SU(2) electrons at fillings 2/5, 2/3 and 4/3 of the lowest Landau level, in an inversion layer

Electrons with two degenerate flavours on the infinite plane are confined to the lowest Landau level, with ν particles per flux quantum. Lengths are in magnetic lengths ℓ, and energies in e²/ℓ. The Coulomb law is averaged over a frozen Fang–Howard profile of density ∝ z² exp(−z/0.2). The pair potential v(r) has the transform v̂(k) = (2π/k)(8 + 1.8k + 0.12k²)/(8(1 + 0.2k)³). We bound ε, the least interaction energy per particle less the uniform mean field, over all flavour states, in this projected model.

Bounds are rounded outwards: lower ones and their terms down, and upper ones (the trial states' energies) up. Gaps and percentages come from the printed numbers.

The guiding centres Rⱼ have a structure factor s = ⟨|Σⱼ exp(ik·Rⱼ)|²⟩/N ≥ 0, averaged over angles and without the mean density's peak. Write x = k² and [f] = ∫s f exp(−x/2) dx. A particle has on average aₘ = 2ν − 2(−1)ᵐ + [Lₘ] ≥ 0 partners of relative angular momentum m, with Laguerre's Lₘ(x). Swapping a pair's flavours gives −(−1)ᵐ, so the SU(2) generators' structure factor, also nonnegative, has moments [Lₘ]′ = 3 − (3/2)aₘ for even m and −3 + (1/2)aₘ for odd m. Pairs of holes can't be negative in number either, so aₘ ≥ 12 − 12/ν for odd m and 4 − 4/ν for even m. With U = v̂/(4π), ε = ε₀ + [U]/2, where ε₀ = −½∫U exp(−x/2) dx = −0.491039, rounded down. Since s ≥ 0, any W ≤ U has [W] ≤ [U], and any Y ≥ 0 has [Y] ≥ 0. A certificate is a W whose moment the constraints bound from below. Interval arithmetic proves each inequality for all x > 0.

ν = 2/5.
W = 0.2365L₀ + 0.035L₁ = 0.2715 − 0.035x ≤ U
Y = 0.001L₀ ≥ 0

x | 0.5 | 1 | 2 | 3.3 | 7 | 10 | 15
U | 0.5547 | 0.3588 | 0.2258 | 0.1584 | 0.0899 | 0.0677 | 0.0484
W | 0.2540 | 0.2365 | 0.2015 | 0.1560 | 0.0265 | −0.0785 | −0.2535
Y | 0.0010 | 0.0010 | 0.0010 | 0.0010 | 0.0010 | 0.0010 | 0.0010

So [W] − [Y]′ = 0.4 − 0.543ν + 0.238a₀ + 0.035a₁, and ε ≥ −0.4911 + 0.0914 = −0.3997.

ν = 2/3.
W = 0.166L₀ + 0.013L₁ = 0.179 − 0.013x ≤ U

x | 0.5 | 1 | 2 | 4 | 6 | 10 | 15
U | 0.5547 | 0.3588 | 0.2258 | 0.1376 | 0.1013 | 0.0677 | 0.0484
W | 0.1725 | 0.1660 | 0.1530 | 0.1270 | 0.1010 | 0.0490 | −0.0160

So [W] = 0.306 − 0.358ν + 0.166a₀ + 0.013a₁, and ε ≥ −0.4911 + 0.0336 = −0.4575.

ν = 4/3. Use the same certificate.

So [W] ≥ 0.03366 + 0.166(a₀ − 1) + 0.013(a₁ − 3), and ε ≥ −0.49104 + 0.01683 = −0.47421.

Upper bounds come from Hartree–Fock states with full flavours and one partly filled. Uniform occupation f of a flavour gives its particles fε₀.

State | ν = 2/5 | ν = 2/3 | ν = 4/3
uniform occupation | −0.196 | −0.327 | −0.4091
stripes | −0.332 (period 4.2) | −0.400 (period 4.4) | −0.4457 (period 4.4)
triangular Wigner crystal | −0.351 | −0.413 (of holes) | −0.4522
triangular crystal of 2-particle bubbles | −0.332 | −0.397 (of holes) | −0.4441

Optimized lower bounds follow, first from the pair constraints up to a given m, and last with one group of them left out.

Constraints | ν = 2/5 | ν = 2/3 | ν = 4/3 | Time
s ≥ 0 alone | −0.492 | −0.492 | −0.4911 | –
m ≤ 1 | −0.397 | −0.458 | −0.4742 | 0.08 s
m ≤ 3 | −0.394 | −0.458 | −0.4742 | 0.08 s
m ≤ 5 | −0.394 | −0.457 | −0.4736 | 0.07 s
m ≤ 7 | −0.393 | −0.455 | −0.4729 | 0.09 s
m ≤ 11 | −0.393 | −0.455 | −0.4727 | 0.2 s
m ≤ 15 | −0.393 | −0.454 | −0.4725 | 0.2 s
m ≤ 19 | −0.393 | −0.454 | −0.4724 | 0.3 s
m ≤ 19 without aₘ ≥ 0 | −0.492 | −0.492 | −0.4724 | –
m ≤ 19 without the flavour channel | −0.394 | −0.457 | −0.4739 | –
m ≤ 19 without hole pairs | – | – | −0.4911 | –

With gaps relative to the best trial energy:
At ν = 2/5, −0.393 ≤ ε ≤ −0.351 (12%); at maximal polarization, the pair constraints of the one partly filled flavour give ε ≥ −0.391.
At ν = 2/3, −0.454 ≤ ε ≤ −0.413 (9.9%); at maximal polarization, the pair constraints of the one partly filled flavour give ε ≥ −0.430.
At ν = 4/3, −0.4724 ≤ ε ≤ −0.4522 (4.5%); at maximal polarization, the pair constraints of the one partly filled flavour give ε ≥ −0.4602.

The first amplitudes at the relaxations' optima are uncertified, and 0 means under 0.0005.

m | 0 | 1 | 2 | 3 | 4 | 5 | 6 | 7
pseudopotential Vₘ | 0.739 | 0.428 | 0.327 | 0.274 | 0.240 | 0.217 | 0.199 | 0.185
ν = 2/5: aₘ with pair constraints | 0 | 0 | 0 | 0.83 | 3.48 | 1.86 | 0 | 0
in the best trial state | 0 | 0.58 | 0 | 2.01 | 0 | 2.11 | 0 | 1.28
ν = 2/3: aₘ with pair constraints | 0 | 0.40 | 3.04 | 2.75 | 0 | 0 | 0 | 3.49
in the best trial state | 0 | 2.14 | 0 | 2.70 | 0 | 3.04 | 0 | 2.76
ν = 4/3: aₘ with pair constraints | 1.00 | 3.20 | 2.52 | 4.38 | 1.00 | 3.00 | 1.00 | 4.75